The magnetization curve of the spin-1 Heisenberg ladder with unequal legs

Each cell n ∈ ℤ has spins aₙ and bₙ of length 1 (ħ = 1), and

H = H₀ − h Sᶻ_total, with H₀ = Σₙ [aₙ·aₙ₊₁ + 0.75 bₙ·bₙ₊₁ + 0.25 aₙ·bₙ].

Bound M, the ground state's Sᶻ per cell, for h ≥ 0.

Bounds on energies, M and h are rounded outwards (lower ones down, upper ones up). Widths come from the printed bounds.

Let e(h) be the ground-state energy per cell. At h = 2.8, the translates of

K = 0.5 a₁·a₂ + 0.5 a₂·a₃ + 0.75 b₁·b₂ + 0.25 a₂·b₂ − 0.7 aᶻ₁ − 1.6 aᶻ₂ − 0.5 aᶻ₃ − 1.3 bᶻ₁ − 1.5 bᶻ₂

add up to H. The lowest sectors of K begin at −4.097 for total Sᶻ = 1 (45 states), −4.358 for 2 (30), −4.3732 for 3 (15) and −4.152 for 4 (5). So e(2.8) ≥ −4.374.

Below, L ≤ e comes in the same way from clusters of up to six spins, with the best added operator that cancels between translates. These are separate certificates, which are not printed, and L(2.8) = −4.283 improves on the bound from K. A matrix-product state with ⟨H₀⟩ ≤ ε and magnetization m (both rounded safely) gives e ≤ U = ε − hm, rounded up. Reversing all spins shows that M ≥ 0 for h > 0. A ground state at h is a trial state at h′, so (h′ − h)M ≤ U(h) − L(h′), and the best h′ on each side gives the last column. A cluster certificate proves M = 2 for h > 4.310.

h | ε | m | U | L | proved M
0 | −2.5827 | 0 | −2.5827 | −2.734 | within ±0.29
0.4 | −2.5568 | 0.1174 | −2.6037 | −2.747 | 0 to 0.46
0.8 | −2.4593 | 0.2788 | −2.6823 | −2.814 | 0 to 0.66
1.2 | −2.283 | 0.4548 | −2.8287 | −2.968 | 0.10 to 0.82
1.6 | −2.0222 | 0.6408 | −3.0474 | −3.206 | 0.29 to 1.03
2 | −1.6713 | 0.8356 | −3.3425 | −3.48 | 0.46 to 1.18
2.4 | −1.2274 | 1.0373 | −3.7169 | −3.866 | 0.63 to 1.38
2.8 | −0.6875 | 1.2448 | −4.1729 | −4.283 | 0.86 to 1.59
3.2 | −0.0332 | 1.4628 | −4.7141 | −4.814 | 1.07 to 1.74
3.6 | 0.6562 | 1.6662 | −5.3421 | −5.437 | 1.32 to 1.83
4 | 1.2006 | 1.8096 | −6.0378 | −6.104 | 1.52 to 1.91
4.4 | 2 | 2 | −6.8 | −6.8 | 2

The trial magnetization rises at every step of this grid until it saturates.

At h = 2, the rows 1.2 and 2.8 give (−2.968 + 3.3425)/0.8 ≤ M ≤ (−3.3425 + 4.283)/0.8. That interval depends on the cluster (a run of sites in the order a₁, b₁, a₂, …) as follows. The row a₁…a₃ beats the −4.374 of K on the same cluster, because K has only simple weights and no other added operator.

best of up to three clusters of each length, by the sum of both L | L(1.2) | L(2.8) | M(2) | width, as a part of saturation | time
a₁…b₂ | −3.55 | −4.549 | 0 to 1.51 | 76% | 0.1 s
a₁…a₃ | −3.182 | −4.346 | 0.20 to 1.26 | 53% | 0.3 s
first table (up to 6 spins) | −2.968 | −4.283 | 0.46 to 1.18 | 36% | 2 s

The rounded table can't prove an exactly flat plateau, but it limits how wide one can be. A state of magnetization M has ⟨H₀⟩ ≥ L + hM for every row of the first table. To be a ground state it must lie at or below every trial energy, which is possible only between the fields listed here for chosen values of M.

M | ⟨H₀⟩ ≥ | lowest h | highest h
0 | −2.734 | 0 | (−2.4593 + 2.734)/0.2788 ≤ 0.99
1 | −1.466 | (−1.466 + 2.0222)/(1 − 0.6408) ≥ 1.54 | (−0.0332 + 1.466)/(1.4628 − 1) ≤ 3.10